Bounds on the lowest ²Σu⁺ and ⁴Σu⁺ levels of Li₂He₂⁷⁺ (line, R = 1 bohr)

Three electrons move in the continuum around fixed nuclei: Li(1), He(1), He(2) and Li(2) lie on a line in that order, with spacing R, where R = 1. In atomic units Ĥ = h₁ + h₂ + h₃ + 1/r₁₂ + 1/r₁₃ + 1/r₂₃, with h = −∇²/2 − 3/r_Li(1) − 2/r_He(1) − 2/r_He(2) − 3/r_Li(2). Energies omit the nuclear repulsion, 4/1 + 2·6/1 + 2·6/2 + 9/3 = 25. The point group is D∞h, of whose rotations about the z axis only multiples of 45° are used to sort the states. In each of the sectors ²Σu⁺ (transforming like z) and ⁴Σu⁺, the levels are E₀ ≤ E₁ ≤ …, with each multiplet counted once. Enclose E₀.

Bounds are rounded outwards (lower ones and ρ down, upper ones up). Percentage gaps come from the printed numbers.

The simplest bound unites the centres. With the hydrogen-like g_A = −∇²/2 − 10/r_A, h = (3/10)g_Li(1) + (1/5)g_He(1) + (1/5)g_He(2) + (3/10)g_Li(2), so dropping the repulsion and filling each g's shells gives at least −112.5 for doublets (1s² 2s) and −75 for quartets (1s 2s 2p). The states of h below −2.35 are counted by the eigenvalues above 1 of its Birman–Schwinger kernel. Expanding that in 2024 Sturmians, with a bound on the rest, shows that eigenvalue number 27 is at most 0.987, so there are only 26: 6×σg + 4×σu + 3×πu + 2×πg + δg + δu + φu. Gaussian orbitals |i⟩ approximate those, and πg + πu + 2×σg + σu more allow for correlation. Bounds on their residuals prove h ≥ Σ eᵢ|i⟩⟨i| − 2.35(1 − P), where P projects on all 33. These are the main ones used below, with their radius about the centre of charge, their mean inverse distance from each kind of centre (which shows where they sit) and their e:

orbital | √⟨r²⟩ | ⟨1/r_Li(1)⟩ | ⟨1/r_He(1)⟩ | e
1σg | 1.16 | 1.17 | 1.32 | −9.159
1σu | 1.41 | 1.53 | 0.98 | −8.797
2σg | 1.26 | 1.28 | 1.25 | −7.655
2σu | 1.21 | 1.06 | 1.51 | −6.073
1πu | 1.3 | 0.63 | 0.91 | −5.231
1πg | 1.7 | 0.70 | 0.73 | −4.459
3σg | 1.7 | 0.55 | 0.75 | −4.269
4σg | 2.3 | 0.66 | 0.65 | −3.504
1δg | 1.8 | 0.49 | 0.62 | −3.462

Without repulsion a configuration has its bare energy, the sum of its e. Bazley's projection restores part of the repulsion: by Cauchy–Schwarz, 1/r₁₂ is at least the operator that is (Q r₁₂ Q)⁻¹ on a set Q of orbital pairs and 0 elsewhere. One use of it is to split Ĥ into pairs, as half the sum of hᵢ + hⱼ + 2/rᵢⱼ. Each term is then above −17.028 (³Σu⁺) as a triplet and −17.064 (¹Σg⁺) as a singlet. That gives (3/4)(−17.028 − 17.064) ≥ −25.569 for doublets, which have on average 3/2 pairs of each kind, and (3/2)(−17.028) ≥ −25.542 for quartets, whose three pairs are all triplets. With the three projected repulsions kept together, a state with an electron outside P is only known to lie above the other two electrons' bound plus that electron's −2.35. That is a ceiling on the bounds, at −17.582 − 2.35 = −19.932 for doublets and −17.477 − 2.35 = −19.827 for quartets. With all pairs in Q, the sectors with the lowest bounds are:

sector | lowest configuration | bare | configurations | E₀ ≥
²Σu⁺ | (1σg)² 1σu | −9.159 − 9.159 − 8.797 = −27.115 | 772 | −24.894
²Σg⁺ | 1σg (1σu)² | −9.159 − 8.797 − 8.797 = −26.753 | 786 | −24.540
²Πu | (1σg)² 1πu | −9.159 − 9.159 − 5.231 = −23.549 | 1045 | −21.508
²Πg | 1σg 1σu 1πu | −9.159 − 8.797 − 5.231 = −23.187 | 1031 | −21.371
²Δg | (1σg)² 1δg | −9.159 − 9.159 − 3.462 = −21.780 | 724 | −20.055
⁴Σu⁺ | 1σg 1σu 2σg | −9.159 − 8.797 − 7.655 = −25.611 | 327 | −23.817
⁴Σg⁺ | 1σg 1σu 2σu | −9.159 − 8.797 − 6.073 = −24.029 | 301 | −22.113
⁴Πg | 1σg 1σu 1πu | −9.159 − 8.797 − 5.231 = −23.187 | 484 | −21.444
⁴Πu | 1σg 1σu 1πg | −9.159 − 8.797 − 4.459 = −22.415 | 475 | −20.730
⁴Δu | 1σg 1σu 1δg | −9.159 − 8.797 − 3.462 = −21.418 | 328 | −19.965

The next bare energies in ²Σu⁺ are 1σg 1σu 2σg at −25.611, (1σg)² 2σu at −24.391 and 1σu (2σg)² at −24.107. The next bare energies in ⁴Σu⁺ are 1σg 2σg 2σu at −22.887, 1σg 1σu 3σg at −22.225 and 1σg 1σu 4σg at −21.460. With Q limited to pairs of the lowest orbitals (37 s in all), the ceiling and the first two levels' bounds are:

orbitals | ²Σu⁺ ceiling | E₀ ≥ | E₁ ≥ | ⁴Σu⁺ ceiling | E₀ ≥ | E₁ ≥
2 | −19.971 | −25.168 | −25.086 | −19.862 | −25.168 | −22.889
3 | −19.949 | −25.000 | −23.673 | −19.836 | −23.968 | −22.272
4 | −19.948 | −24.970 | −23.348 | −19.831 | −23.858 | −21.751
8 | −19.944 | −24.958 | −23.346 | −19.830 | −23.857 | −21.750
11 | −19.939 | −24.931 | −23.317 | −19.828 | −23.838 | −20.872
18 | −19.937 | −24.926 | −23.304 | −19.828 | −23.834 | −20.860
26 | −19.936 | −24.918 | −23.288 | −19.828 | −23.828 | −20.828
30 | −19.935 | −24.910 | −23.278 | −19.828 | −23.825 | −20.826
33 | −19.932 | −24.894 | −23.252 | −19.827 | −23.817 | −20.788

For a normalized ψ of K symmetrized correlated Gaussians, λ = ⟨Ĥ⟩ is an upper bound and r = (Ĥ − λ)ψ is the residual. If λ < ρ ≤ E₁, then (Ĥ − E₀)(Ĥ − ρ) ≥ 0, which gives Temple's E₀ ≥ λ − ‖r‖²/(ρ − λ). Even with half its kinetic energy, h is certified to stay above −16.6. So with T the electrons' kinetic energy and any s > 0, Ĥ + c ≥ (T + s)/2 for c = 49.8 + s/2. Dividing the product by Ĥ + c discounts the residual's short wavelengths, and gives the weighted bound E₀ ≥ λ − μ(ρ + c)/(ρ − λ) for a certified μ ≥ 2⟨r|(T + s)⁻¹|r⟩. Both norms are rounded up far enough to cover the rounding of λ.

²Σu⁺ has ρ = −23.252, s = 10 and c = 54.8:

K | λ | ‖r‖² | μ | Temple's bound | weighted bound | seconds
2 | −23.542 | 48.8 | 1.29 | −191.9 | −163.877 | 0.2
4 | −24.143 | 47.6 | 0.783 | −77.6 | −51.867 | 0.5
8 | −24.443 | 40.5 | 0.453 | −58.5 | −36.443 | 1.1
16 | −24.646 | 31.6 | 0.222 | −47.4 | −29.671 | 2.8
32 | −24.738 | 20.1 | 0.0871 | −38.3 | −26.588 | 7.3
64 | −24.772 | 12.6 | 0.0275 | −33.07 | −25.343 | 27
128 | −24.782 | 6.49 | 0.00680 | −29.03 | −24.923 | 92

In the last row ρ − λ = 1.530, so the weighted bound subtracts 0.00680·31.548/1.530 ≤ 0.141.

⁴Σu⁺ has ρ = −20.788, s = 10 and c = 54.8:

K | λ | ‖r‖² | μ | Temple's bound | weighted bound | seconds
2 | −23.145 | 53.9 | 0.860 | −46.1 | −35.555 | 0.2
4 | −23.470 | 39.0 | 0.380 | −38.1 | −28.290 | 0.5
8 | −23.655 | 32.2 | 0.198 | −34.9 | −26.004 | 1.1
16 | −23.732 | 20.8 | 0.0779 | −30.80 | −24.632 | 2.5
32 | −23.764 | 12.2 | 0.0234 | −27.87 | −24.032 | 7.0
64 | −23.7733 | 7.37 | 0.00621 | −26.25 | −23.8441 | 27
128 | −23.7756 | 3.21 | 0.00119 | −24.86 | −23.7892 | 100

In the last row ρ − λ = 2.9876, so the weighted bound subtracts 0.00119·34.012/2.9876 ≤ 0.0136.

Here are the lower bounds together. In brackets is each one's gap to the best upper bound, relative to the ionization energy (the ion's ground energy, from a separate trial function, less this level's upper bound: −17.564 + 24.782 = 7.218 for ²Σu⁺) and the mean electron repulsion (1.796 for ⁴Σu⁺).

method | ²Σu⁺ | ⁴Σu⁺
united centres | −112.5 (1215%) | −75 (2852%)
bare | −27.115 (32%) | −25.611 (102%)
pairs | −25.569 (11%) | −25.542 (98%)
Bazley, 33 orbitals | −24.894 (1.6%) | −23.817 (2.3%)
Temple | −29.03 (59%) | −24.86 (60%)
weighted | −24.923 (2.0%) | −23.7892 (0.76%)
E₀ ∈ | [−24.894, −24.782] | [−23.7892, −23.7756]

⁴Σu⁺ − ²Σu⁺ is in [0.9928, 1.1184], and the first row whose bound on ⁴Σu⁺ proves that order is "Bazley, 33 orbitals". Adding 25 for the centres puts ²Σu⁺ above 0.106, at least 11.828 above separated ground-state Li⁺ + Li²⁺ + He²⁺ + He²⁺ (at most −(3 − 5/16)² − 9/2 ≤ −11.722, by a screened 1s² trial function). Adding 25 for the centres puts ⁴Σu⁺ above 1.210, at least 12.210 above separated ground-state Li²⁺ + Li²⁺ + He⁺ + He²⁺ (−9/2 − 9/2 − 2 = −11). The lowest doublet is ²Σu⁺, as the same methods give ²Σg⁺ ≥ −24.540, ²Πu ≥ −21.508, ²Πg ≥ −21.371 and at least −20.055 in every other sector. The lowest quartet is ⁴Σu⁺, as the same methods give ⁴Σg⁺ ≥ −22.113, ⁴Πg ≥ −21.444, ⁴Πu ≥ −20.730 and at least −19.965 in every other sector. The last trial functions have these means, which are not bounds (Σ runs over the electrons or their pairs, and equivalent centres are averaged):

state | kinetic energy | r₁₂ | Σ1/rᵢⱼ | Σ1/r_Li(1) | Σ1/r_He(1)
²Σu⁺ | 10.467 | 1.90 | 2.170 | 3.932 | 3.457
⁴Σu⁺ | 12.388 | 2.01 | 1.796 | 4.028 | 3.448